Bounds from closed walks for the Hubbard model on the tetragonal lattice at n = 1

Spin-½ electrons move on an infinite three-dimensional lattice. The bond vectors, in the lattice basis, are of two types:
  α (in the layers): (1,0,0), (0,1,0), with t = 1
  β (between layers): (0,0,1), with t = 0.8
Each site has six bonds.

  H = −Σ_bonds t T_ij + Σ_sites U d_i,

with T_ij = Σ_σ (c†_iσ c_jσ + h.c.), n_i = n_i↑ + n_i↓ and d_i = n_i↑ n_i↓. Here U = 12. There is n = 1 electron per site, and e is the ground-state energy per site. What do closed walks prove about e and ⟨d⟩?

Bounds are rounded outwards (lower ones down, upper ones up). Gaps come from the printed bounds.

The Langer–Mattis bound. The lattice is bipartite, so averaging over particle–hole conjugation makes every ⟨n_iσ⟩ = ½. Then b_iσ = (2n_i,−σ − 1)c_iσ has {b, b†} = 1 and ⟨{c, b†}⟩ = 0, so c and b obey Pauli's principle as two orbitals would. Since d = (c†b + b†c)/4 + n_σ/2, H is quadratic in them apart from U/4 per site, and a level ε of the hopping matrix gives the block [[ε, 1.5], [1.5, 0]] for each spin. Filling the negative levels gives
  e ≥ 3 − avg √(ε² + 9),
where avg is the mean over that matrix's spectrum. The Fermi sea in a staggered magnetic field ±Δ has ⟨d_i⟩ = ¼ − m_i², m_i being its staggered shift of ⟨n_i↑⟩. With |U|m² ≥ 2Δm − Δ²/|U|,
  e ≤ 3 + Δ²/12 − avg √(ε² + Δ²).

The band is ε = −2 cos k₁ − 2 cos k₂ − 1.6 cos k₃. Let w count the walks of j steps to each site, weighted by the product of their t. Then Σw², averaged over the start, is M_2j = avg ε^2j.
  From the origin, by j:
    1: 1 on (−1,0,0), (0,−1,0), (0,1,0), (1,0,0); 0.8 on (0,0,−1), (0,0,1). Σw² = 5.28.
    2: 5.28 on (0,0,0); 2 on (−1,−1,0), (−1,1,0), (1,−1,0), (1,1,0); 1.6 on (−1,0,−1), (−1,0,1), (0,−1,−1), (0,−1,1), (0,1,−1), (0,1,1), (1,0,−1), (1,0,1); 1 on (−2,0,0), (0,−2,0), (0,2,0), (2,0,0); 0.64 on (0,0,−2), (0,0,2). Σw² = 69.1776.
    3: 12.84 on 4 sites; 11.136 on (0,0,−1), (0,0,1); 4.8 on 8 sites; 3 on 8 sites; 2.4 on 8 sites; 1.92 on 8 sites; 1 on 4 sites; 0.512 on (0,0,−3), (0,0,3). Σw² ≈ 1243.9.
    4: 69.1776 on (0,0,0); 39.36 on 4 sites; 34.944 on 8 sites; 23.68 on 4 sites; 16.9984 on (0,0,−2), (0,0,2); 9.6 on 16 sites; 7.68 on 8 sites; 6 on 4 sites; 4 on 8 sites; 3.84 on 8 sites; 3.2 on 8 sites; 2.048 on 8 sites; 1 on 4 sites; 0.4096 on (0,0,−4), (0,0,4). Σw² ≈ 26028.
Carried on to j = 6, this gives M_2 = 5.28, M_4 = 69.1776, M_6 ≈ 1243.9, M_8 ≈ 26028, M_10 ≈ 593960 and M_12 ≈ 14334000. Numbers marked ≈ are rounded from exact fractions, which the later steps use.

In x = ε², the square root has negative even derivatives and positive odd ones. So Gauss's quadrature overestimates its mean, and Radau's, with an extra node at x = 0, underestimates it.
  One Gauss node, at M_2: e ≥ 3 − √(5.28 + 9) ≥ −0.7789.
  One Radau node, at M_4/M_2 = 3603/275 with weight M_2²/M_4 = 484/1201, and Δ = 5.6: 3 + 196/75 − (717/1201) × 5.6 − (484/1201)√(3603/275 + 31.36) gives e ≤ −0.4170.
More nodes are zeros of the orthogonal polynomials P_(j+1) = εP_j − a_j P_(j−1), with a_j = 5.28, 2151/275, ≈8.1732, ≈7.5529, ≈8.0000, ≈7.7905. An equation with ≈ has rounded coefficients, and the nodes solve the exact one. Each sum is of weight × square root, and its bound is certified from unrounded values.
  Gauss, to M_6: x² − 21.275x + 43.154 ≈ 0 at 2.27078 and 19.00423; 0.82017 × 3.35720 + 0.17983 × 5.29190 ≈ 3.70512, so e ≥ −0.7052.
  Radau, to M_8, Δ = 5.6: x² − 28.828x + 142.11 ≈ 0 at 6.31143 and 22.51648; 0.41571 × 5.60000 + 0.48603 × 6.13771 + 0.09826 × 7.34006 ≈ 6.03232, so e ≤ −0.4189.
  Gauss, to M_10: x³ − 36.828x² + 312.31x − 345.24 ≈ 0 at 1.296727, 10.738585 and 24.792642; 0.666278 × 3.208851 + 0.274499 × 4.442813 + 0.059223 × 5.813144 ≈ 3.701806, so e ≥ −0.7019.
  Radau, to M_12, Δ = 5.6: x³ − 44.618x² + 536.9x − 1452.4 ≈ 0 at 3.80651, 14.50185 and 26.31010; 0.31689 × 5.60000 + 0.47501 × 5.93014 + 0.16965 × 6.77214 + 0.03845 × 7.59408 ≈ 6.03235, so e ≤ −0.4190.
Walks of 16, 24 or 32 steps give −0.7016 ≤ e ≤ −0.4190, in <0.1 s. By Radau's rule the lower formula is at most −0.7015.

Anderson's bound instead spreads one cell of H − μN over equivalent terms of an operator h on the sites 011 101 110 111 121 211, numbered from 1, and takes its lowest level over all particle numbers. Sites are named by position, so 100 is the site at (1,0,0). The best weights, at μ = 6, round to
  h = −2(T_14 + T_24 + T_45 + T_46)/4 − 0.8 T_34 + 1.11 d_3 + 10.89 d_4 − 0.56 n_3 − 5.44 n_4.
With 0, 1, 2, … electrons the lowest levels are about 0.00, −5.74, −6.76, −6.913, −6.913, −6.913, −6.913, −6.913, −6.913, −6.913, −6.76, −5.75, 0.00. The proved minimum gives e ≥ −6.9130 + 6 = −0.9130.
Below, U varies, and the best bounds' gap is relative to |upper bound|.
U | Langer–Mattis | cluster | upper bound | gap
3 | −1.3554 | −1.9189 | −1.1673 | 16%
6 | −1.0468 | −1.4668 | −0.7514 | 39%
12 | −0.7016 | −0.9130 | −0.4190 | 67%
24 | −0.4075 | −0.4474 | −0.2171 | 88%
48 | −0.2153 | −0.2007 | −0.1096 | 83%
The cluster is better at U = 48. At large U the two formulas tend to −10.56/|U| and −5.28/|U|.

Thus, at U = 12, −0.7016 ≤ e ≤ −0.4190. The lower bound comes from walks of 32 steps, by a separate certificate that is not shown. Since e is concave in U with slope ⟨d⟩, the chord to U = 48 gives ⟨d⟩ ≥ (−0.2007 + 0.4190)/36 ≥ 0.006, and that to U = 3 gives ⟨d⟩ ≤ (−0.4190 + 1.3554)/9 ≤ 0.105. Uncertified, the lower formula's slope is 0.040.